Three lower bounds compared for a linear-plus-quadratic potential in two dimensions

(a) A particle in two dimensions has H = −∇² + V with V = r²/4 + r (ħ²/2m = 1). E₀ is its lowest energy with angular momentum ℓ = 1. Bound E₀ by a solvable potential, by a factorization and by Temple's inequality.
(b) As in (a), with V = 4r² + r.

Bounds are rounded outwards (lower ones down, upper ones up), and energy variances are rounded up. Gaps, percentages and ratios of misses come from the rounded numbers as printed.

(a) Writing ψ = re^(iθ)f(r) makes f a radial function in 4 dimensions, with ∇²f = f″ + 3f′/r and weight r³.

The isotonic potential V₀ = r²/4 − 3/(4r²) has levels eₙ = (1/2)(4n + 3). Since
  r²(V − V₀ − 5/3) = r³ − 5r²/3 + 3/4 = r(r − 1)² + (1/3)(r − 3/2)² ≥ 0
min–max gives E₀ ≥ 3/2 + 5/3 = 19/6.

For real W(r), integrating ‖f′ + Wf‖² by parts gives H = A†A + U, with A = d/dr + W and U = V + div W − W², where div W = W′ + 3W/r (it is enough to treat f that vanish near r = 0). As A†A ≥ 0, E₀ ≥ inf U, and a number lies under U if the difference can be written with no negative term. With W = br + a, U = (1/4 − b²)r² + (1 − 2ab)r + 4b − a² + 3a/r, and inf U is largest near a = 0.390 and b = 0.500. For W = r/2 + 1/3,
  div W = 2 + 1/r and W² = r²/4 + r/3 + 1/9
  U = 2r/3 + 17/9 + 1/r
  r(U − 7/2) = 2r²/3 − 29r/18 + 1 = (2/3)(r − 29/24)² + 23/864 ≥ 0
so E₀ ≥ 7/2 = 3.5.

Let E₁ be the next level in this sector. With the same comparison to V₀ = r²/4 − 3/(4r²), min–max gives E₁ ≥ 7/2 + 5/3 = 31/6. If E₁ ≥ ρ, then (H − E₀)(H − ρ) ≥ 0, so a state of mean energy η < ρ and variance σ² gives Temple's bounds η − σ²/(ρ − η) ≤ E₀ ≤ η.

For f = φ = e^(−5r/4), (H + 25/16)f = (r²/4 + r + 15/(4r))φ. Averaging over the normalized φ², ⟨rⁿ⁺¹⟩/⟨rⁿ⟩ = 2(n + 4)/5, so ⟨1/r²⟩ = 25/24, ⟨1/r⟩ = 5/6, ⟨r⟩ = 8/5, ⟨r²⟩ = 16/5, ⟨r³⟩ = 192/25 and ⟨r⁴⟩ = 2688/125. Then
  (f, (H + 25/16)f) = ⟨r²/4 + r + 15/(4r)⟩ = 4/5 + 8/5 + 25/8 = 221/40
  ‖(H + 25/16)f‖² = ⟨r⁴/16 + r³/2 + r² + 15r/8 + 15/2 + 225/(16r²)⟩ = 168/125 + 96/25 + 16/5 + 3 + 15/2 + 1875/128 = 536519/16000
so η = −25/16 + 221/40 = 317/80 and σ² = 536519/16000 − (221/40)² < 3.01. Thus E₀ ≥ 317/80 − 3.01/(31/6 − 317/80) = 33821/23120 > 1.46.

So 3.50 ≤ E₀ ≤ 3.97, a gap of 13% of the height above the bottom of the well. Numerically (uncertified) E₀ ≈ 3.698. On the same scale the lower bounds 3.16, 3.50 and 1.46 miss it by 15%, 5.4% and 61%, and the upper by 7.4%. Here the factorization comes 0.538/0.198 ≈ 2.7 times closer than the solvable potential.

(b) The isotonic potential V₀ = 4r² − 15/(64r²) has levels eₙ = 2(4n + 15/4). Since
  r²(V − V₀ − 29/25) = r³ − 29r²/25 + 15/64 = r(r − 3/4)² + (27/80)(r − 5/6)² + r²/400 ≥ 0
min–max gives E₀ ≥ 15/2 + 29/25 = 433/50.

With W = br + a, U = (4 − b²)r² + (1 − 2ab)r + 4b − a² + 3a/r, and inf U is largest near a = 0.121 and b = 2.00. For W = 2r + 1/8,
  div W = 8 + 3/(8r) and W² = 4r² + r/2 + 1/64
  U = r/2 + 511/64 + 3/(8r)
  r(U − 3961/448) = r²/2 − 6r/7 + 3/8 = (1/2)(r − 6/7)² + 3/392 ≥ 0
so E₀ ≥ 3961/448 > 8.84.

The isotonic potential V₀ = 4r² − 5/(9r²) has levels eₙ = 2(4n + 10/3). Since
  r²(V − V₀ − 3/2) = r³ − 3r²/2 + 5/9 = (r − 1)²(r + 1/2) + 1/18 ≥ 0
min–max gives E₁ ≥ 44/3 + 3/2 = 97/6.

For f = (1 + 4r)φ with φ = e^(−3r), (H − 9)f = (16r³ + 8r² − 71r + 42 − 3/r)φ. Averaging over the normalized φ², ⟨rⁿ⁺¹⟩/⟨rⁿ⟩ = (n + 4)/6, so ⟨1/r²⟩ = 6, ⟨1/r⟩ = 2, ⟨r⟩ = 2/3, ⟨r²⟩ = 5/9, ⟨r³⟩ = 5/9, ⟨r⁴⟩ = 35/54, ⟨r⁵⟩ = 70/81 and ⟨r⁶⟩ = 35/27. Then
  ‖f‖² = ⟨16r² + 8r + 1⟩ = 80/9 + 16/3 + 1 = 137/9
  (f, (H − 9)f) = ⟨64r⁴ + 48r³ − 276r² + 97r + 30 − 3/r⟩ = 1120/27 + 80/3 − 460/3 + 194/3 + 30 − 6 = 94/27
  ‖(H − 9)f‖² = ⟨256r⁶ + 256r⁵ − 2208r⁴ + 208r³ + 5617r² − 6012r + 2190 − 252/r + 9/r²⟩ = 8960/27 + 17920/81 − 12880/9 + 1040/9 + 28085/9 − 4008 + 2190 − 504 + 54 = 7297/81
so η = 9 + (94/27)/(137/9) = 3793/411 and σ² = (7297/81)/(137/9) − (94/411)² < 5.87. Thus E₀ ≥ 3793/411 − 5.87/(97/6 − 3793/411) > 8.38.

So 8.84 ≤ E₀ ≤ 9.23, a gap of 4.4% of the height above the bottom of the well. Numerically (uncertified) E₀ ≈ 8.926. On the same scale the lower bounds 8.66, 8.84 and 8.38 miss it by 3.0%, 0.96% and 6.1%, and the upper by 3.4%. Here the factorization comes 0.266/0.086 ≈ 3.1 times closer than the solvable potential.